Two-electron density-matrix bounds for quartet VS, (9e, 9o)

The bond length is set to 2.04 Å. H is the Coulomb Hamiltonian of 9 electrons in the 9 natural orbitals of a ⁴A₂ CASSCF/cc-pVDZ solution, with 15 inner orbitals (9 a₁, 3 b₁, 3 b₂) kept full. This finite model is defined by its integrals in double precision, and its lower bounds say nothing about the continuum.

Orbitals (C2v labels; main atomic weights):
1 (b₁), 2 (b₂): π; S 3p 80%, V 3d 18%
3 (a₁): σ; S 3p 77%, V 3d 17%
4 (a₁), 5 (a₂): V 3dδ
6 (a₁): σ on V; V 4s 53%, V 3d 43%
7 (a₁): σ*; V 3d 35%, V 4s 34%
8 (b₁), 9 (b₂): π*; V 3d 75%, S 3p 19%

The determinant Φ with occupations |222111000⟩ and unpaired spins up lies at −1340.3840 hartree. E is H's lowest quartet eigenvalue, in millihartree (mEh) from there, and −E will be called the correlation energy. How closely does each positivity condition bound E, and what does it forbid?

Energy bounds are rounded outwards (lower ones down, upper ones up). The gaps and percentages that follow come from the printed numbers, and are rounded down where marked ≥.

⟨H⟩ is linear in the one- and two-electron density matrices (the moments), so its minimum under conditions that every state obeys is a lower bound, here certified in interval arithmetic. The minimizing moments are called the optimum. With annihilators a, occupations n = a†a and their total N, ⟨B†B⟩ ≥ 0 for any linear combination B of monomials aa (D), a†a† (Q) or a†a (G). For aaa (T1) or a†aa (T2), the three-electron terms cancel in ⟨B†B + BB†⟩ ≥ 0. With S_z = S = 3/2, the sum rules are ⟨X(N↑ − 6)⟩ = ⟨X(N↓ − 3)⟩ = ⟨XS₊⟩ = 0 for X = 1 or a†a. They fix 15 ↑↑, 18 ↑↓ and 3 ↓↓ electron pairs, and 3, 18 and 15 hole pairs. The 1,279 distinct moments fill blocks of these sizes.
operators | A₁ | A₂ | B₁ | B₂
D, Q, ΔS_z = 0 | 25 | 16 | 20 | 20
D, Q, ΔS_z = ±1 | 8 | 8 | 10 | 10
G, ΔS_z = 0 | 50 | 32 | 40 | 40
G, ΔS_z = ±1 | 25 | 16 | 20 | 20
T1, ΔS_z = ±1/2 | 80 | 80 | 82 | 82
T1, ΔS_z = ±3/2 | 16 | 24 | 22 | 22
T2, ΔS_z = ±1/2 | 276 | 249 | 264 | 264
T2, ΔS_z = ±3/2 | 80 | 80 | 82 | 82

H couples Φ by V = 53 mEh to a function with occupations |221111100⟩ that lies Δ = 297 above it, so those two alone reach about Δ/2 − √(V² + Δ²/4) = −9.2. Full CI (1,472 ⁴A₂ functions) gives a state Ψ with the leading weights |222111000⟩ 0.838, |221111100⟩ 0.026, |112111011⟩ 0.017, |122111010⟩ 0.017, |212111001⟩ 0.017, |121111110⟩ 0.016 and occupations 1.915, 1.915, 1.910, 0.995, 0.995, 0.995, 0.097, 0.089, 0.089. Ψ proves E ≤ −114.763 and is numerically exact, so a lower bound's gap to that is its own slack. Among cheaper upper bounds, CISD (154 functions) gives −97.5, CISDT (610 functions) gives −111.7 and CISDTQ (1,165 functions) gives −113.25, with excitations counted by orbital occupations.

In the ladder, Pauli caps each spin orbital at one electron. An eigenvalue is the least value of a condition's mean square over B with coefficients of norm 1, and the last column has those below −10⁻⁵ of the next two conditions, at each optimum.
conditions | E ≥ | gap | gap over −E | seconds | eigenvalues
D | −4374 | 4259.237 | 3711% | 3.1 | Q −2.1, G −9.3
D+Pauli | −4295 | 4180.237 | 3642% | 3.6 | Q −1.0, G −6.0
DQ | −1138 | 1023.237 | 892% | 2.6 | G −1.9, T1 −0.48
DG | −129.35 | 14.587 | 13% | 1.7 | Q −0.052, T1 −0.053
DQG | −124.22 | 9.457 | 8.2% | 2.9 | T1 −0.0077, T2 −0.018
DQG+T1 | −121.37 | 6.607 | 5.8% | 5.8 | T2 −0.0061
DQG+T2 | −116.725 | 1.962 | 1.7% | 33 | T1 −0.00004
DQG+T1+T2 | −116.725 | 1.962 | 1.7% | 38 | –

The D+Pauli optimum violates Q, for example on orbitals 4, 5 [V 3dδ]. For B = a†₄↑a†₅↑, B†B = (1−n₄↑)(1−n₅↑) = 1 − n₄↑ − n₅↑ + n₄↑n₅↑ has the mean 0.004 in Ψ, but −1.000 in that optimum. In all, Q closes 76% of the D+Pauli gap. Imposing this inequality alone gives E ≥ −4154, or 4.5% of the gain from Q. All of Q on these 2 orbitals gives E ≥ −4154, or 4.5% of that gain.

The DQ optimum violates G, for example on orbitals 1, 2 [π] and 4, 5 [V 3dδ]. Take B₁ = a†₄↑a₁↓ and B₂ = a†₅↑a₂↓.
rounded mean of | Ψ | DQ
B₁†B₁ = n₁↓(1−n₄↑) = n₁↓ − n₁↓n₄↑ | 0.010 | −0.082
B₂†B₂ = n₂↓(1−n₅↑) = n₂↓ − n₂↓n₅↑ | 0.010 | −0.082
B₁†B₂ = a†₁↓a₄↑a†₅↑a₂↓ = −a†₁↓a†₅↑a₄↑a₂↓ | −0.001 | 0.330
The last column's −0.082 for B₁ is already impossible, and the cross term makes it worse. For B = B₁ − B₂, ⟨B†B⟩ = −0.082 − 0.082 − 2×0.330 = −0.824, against 0.022 in Ψ. In all, G closes 99.1% of the DQ gap. Imposing this 2×2 block alone gains next to nothing. All of G on these 4 orbitals gives E ≥ −1100, or 3.7% of the gain from G.

The DG optimum violates Q, for example on orbitals 4, 5 [V 3dδ] and 8, 9 [π*]. Take B₁ = a†₈↑a†₉↑ and B₂ = a†₄↑a†₅↑.
rounded mean of | Ψ | DG
B₁†B₁ = (1−n₈↑)(1−n₉↑) = 1 − n₈↑ − n₉↑ + n₈↑n₉↑ | 0.896 | 0.852
B₂†B₂ = (1−n₄↑)(1−n₅↑) = 1 − n₄↑ − n₅↑ + n₄↑n₅↑ | 0.004 | −0.009
B₁†B₂ = a₉↑a₈↑a†₄↑a†₅↑ = a†₄↑a†₅↑a₉↑a₈↑ | 0.059 | 0.162
The last column's −0.009 for B₂ is already impossible, and the cross term makes it worse. For B = B₁ − 4B₂, ⟨B†B⟩ = 0.852 − 16×0.009 − 8×0.162 = −0.588, against 0.488 in Ψ. In all, Q closes 35% of the DG gap. Imposing this 2×2 block alone gives E ≥ −128.09, or 25% of the gain from Q. All of Q on these 4 orbitals gives E ≥ −128.02, or 26% of that gain.

The DQG optimum violates T1, for example on orbitals 4, 5 [V 3dδ] and 8, 9 [π*]. Take B₁ = a₉↑a₈↑a₅↓ and B₂ = a₅↓a₅↑a₄↑ (braces are anticommutators).
rounded mean of | Ψ | DQG
{B₁†, B₁} = n₅↓n₈↑n₉↑ + (1−n₅↓)(1−n₈↑)(1−n₉↑) = 1 − n₅↓ − n₈↑ − n₉↑ + n₅↓n₈↑ + n₅↓n₉↑ + n₈↑n₉↑ | 0.894 | 0.872
{B₂†, B₂} = n₄↑n₅↑n₅↓ + (1−n₄↑)(1−n₅↑)(1−n₅↓) | 0.004 | 0.008
{B₁†, B₂} = [n₅↓ + (1−n₅↓)]a†₈↑a†₉↑a₅↑a₄↑ = a†₈↑a†₉↑a₅↑a₄↑ | 0.059 | 0.104
In the last column the cross term's size exceeds the Cauchy–Schwarz limit √(0.872×0.008) = 0.084. For B = B₁ − 7B₂, ⟨B†B + BB†⟩ = 0.872 + 49×0.008 − 14×0.104 = −0.192, against 0.264 in Ψ. In all, T1 closes 30% of the DQG gap. Imposing this 2×2 block alone gives E ≥ −124.16, or 2.1% of the gain from T1. All of T1 on these 4 orbitals gives E ≥ −123.87, or 12% of that gain.

The DQG optimum violates T2, for example on orbitals 1, 2 [π], 5 [V 3dδ] and 8, 9 [π*]. Take B₁ = a†₅↑a₉↓a₈↓, B₂ = a†₅↑a₉↓a₁↓ and B₃ = a†₅↑a₂↓a₁↓.
rounded mean of | Ψ | DQG
{B₁†, B₁} = (1−n₅↑)n₈↓n₉↓ + n₅↑(1−n₈↓)(1−n₉↓) = n₅↑ − n₅↑n₈↓ − n₅↑n₉↓ + n₈↓n₉↓ | 0.9286 | 0.9164
{B₂†, B₂} = n₁↓(1−n₅↑)n₉↓ + (1−n₁↓)n₅↑(1−n₉↓) | 0.0312 | 0.0357
{B₃†, B₃} = n₁↓n₂↓(1−n₅↑) + (1−n₁↓)(1−n₂↓)n₅↑ | 0.0108 | 0.0010
{B₁†, B₂} = [(1−n₅↑)n₉↓ − n₅↑(1−n₉↓)]a†₈↓a₁↓ = −(n₅↑ − n₉↓)a†₈↓a₁↓ | 0.0685 | 0.0710
{B₁†, B₃} = [(1−n₅↑) + n₅↑]a†₈↓a†₉↓a₂↓a₁↓ = a†₈↓a†₉↓a₂↓a₁↓ | 0.0307 | 0.0211
{B₂†, B₃} = [n₁↓(1−n₅↑) − (1−n₁↓)n₅↑]a†₉↓a₂↓ = (n₁↓ − n₅↑)a†₉↓a₂↓ | −0.0050 | −0.0061
For B = B₁ − 4B₂ − 15B₃, the last column gives ⟨B†B + BB†⟩ = 0.9164 + 16×0.0357 + 225×0.0010 − 8×0.0710 − 30×0.0211 − 120×0.0061 = −0.2204, against 1.7888 in Ψ. In all, T2 closes 79% of the DQG gap. Imposing this 3×3 block alone gains next to nothing. All of T2 on these 5 orbitals gives E ≥ −124.05, or 2.3% of the gain from T2.

The DQG+T1 optimum violates T2, for example on orbitals 3 [σ], 4, 5 [V 3dδ], 6 [σ on V] and 7 [σ*]. Take B₁ = a†₅↑a₇↓a₅↓, B₂ = a†₄↑a₇↓a₄↓, B₃ = a†₆↑a₇↓a₆↓ and B₄ = a†₇↑a₇↓a₃↓.
rounded mean of | Ψ | DQG+T1
{B₁†, B₁} = (1−n₅↑)n₅↓n₇↓ + n₅↑(1−n₅↓)(1−n₇↓) = n₅↑ − n₅↑n₅↓ − n₅↑n₇↓ + n₅↓n₇↓ | 0.95531 | 0.94660
{B₂†, B₂} = (1−n₄↑)n₄↓n₇↓ + n₄↑(1−n₄↓)(1−n₇↓) | 0.95531 | 0.94660
{B₃†, B₃} = (1−n₆↑)n₆↓n₇↓ + n₆↑(1−n₆↓)(1−n₇↓) | 0.95097 | 0.94147
{B₄†, B₄} = n₃↓(1−n₇↑)n₇↓ + (1−n₃↓)n₇↑(1−n₇↓) | 0.01205 | 0.01128
{B₁†, B₂} = [n₇↓ + (1−n₇↓)]a†₄↑a†₅↓a₅↑a₄↓ = a†₄↑a†₅↓a₅↑a₄↓ | 0.00788 | 0.00716
{B₁†, B₃} = [n₇↓ + (1−n₇↓)]a†₅↓a†₆↑a₆↓a₅↑ = a†₅↓a†₆↑a₆↓a₅↑ | 0.00763 | 0.00782
{B₁†, B₄} = −[n₇↓ + (1−n₇↓)]a†₅↓a†₇↑a₅↑a₃↓ = −a†₅↓a†₇↑a₅↑a₃↓ | 0.04525 | 0.04314
{B₂†, B₃} = [n₇↓ + (1−n₇↓)]a†₄↓a†₆↑a₆↓a₄↑ = a†₄↓a†₆↑a₆↓a₄↑ | 0.00763 | 0.00782
{B₂†, B₄} = −[n₇↓ + (1−n₇↓)]a†₄↓a†₇↑a₄↑a₃↓ = −a†₄↓a†₇↑a₄↑a₃↓ | 0.04525 | 0.04314
{B₃†, B₄} = −[n₇↓ + (1−n₇↓)]a†₆↓a†₇↑a₆↑a₃↓ = −a†₆↓a†₇↑a₆↑a₃↓ | 0.07354 | 0.08427
For B = B₁ + B₂ + 2B₃ − 22B₄, the last column gives ⟨B†B + BB†⟩ = 0.94660 + 0.94660 + 4×0.94147 + 484×0.01128 + 2×0.00716 + 4×0.00782 − 44×0.04314 + 4×0.00782 − 44×0.04314 − 88×0.08427 = −0.01660, against 1.16998 in Ψ. In all, T2 closes 70% of the DQG+T1 gap. Imposing this 4×4 block alone gains next to nothing. All of T2 on these 5 orbitals gives E ≥ −121.34, or 0.6% of the gain from T2.

The optima's moments, here and above, are uncertified. In this selection, n with no arrow counts both spins, and S is an orbital's spin.
rounded mean of | Ψ | DQG+T1+T2 | DQG+T1 | DQG | DQ
n₁, n₂ | 1.915 | 1.909 | 1.900 | 1.894 | 1.127
n₃ | 1.910 | 1.904 | 1.899 | 1.897 | 1.257
n₄, n₅ | 0.995 | 0.994 | 0.991 | 0.988 | 1.000
n₆ | 0.995 | 0.994 | 0.992 | 0.992 | 1.118
n₇ | 0.097 | 0.103 | 0.110 | 0.115 | 0.791
n₈, n₉ | 0.089 | 0.096 | 0.108 | 0.115 | 0.790
a†₈↑a†₈↓a₁↓a₁↑ | −0.092 | −0.093 | −0.107 | −0.114 | −0.088
a†₇↑a†₇↓a₃↓a₃↑ | −0.092 | −0.094 | −0.103 | −0.107 | −0.095
a†₈↑a†₈↓a₃↓a₃↑ | −0.011 | −0.011 | −0.015 | −0.021 | −0.005
S₄·S₅ | 0.248 | 0.248 | 0.247 | 0.245 | 0.123
S₄·S₆ | 0.246 | 0.245 | 0.243 | 0.243 | 0.086

So −116.725 ≤ E ≤ −114.763. CISD provably holds at least 97.5/124.22 ≥ 78.4% of the correlation energy by DQG, and 97.5/116.725 ≥ 83.5% by DQG+T1+T2.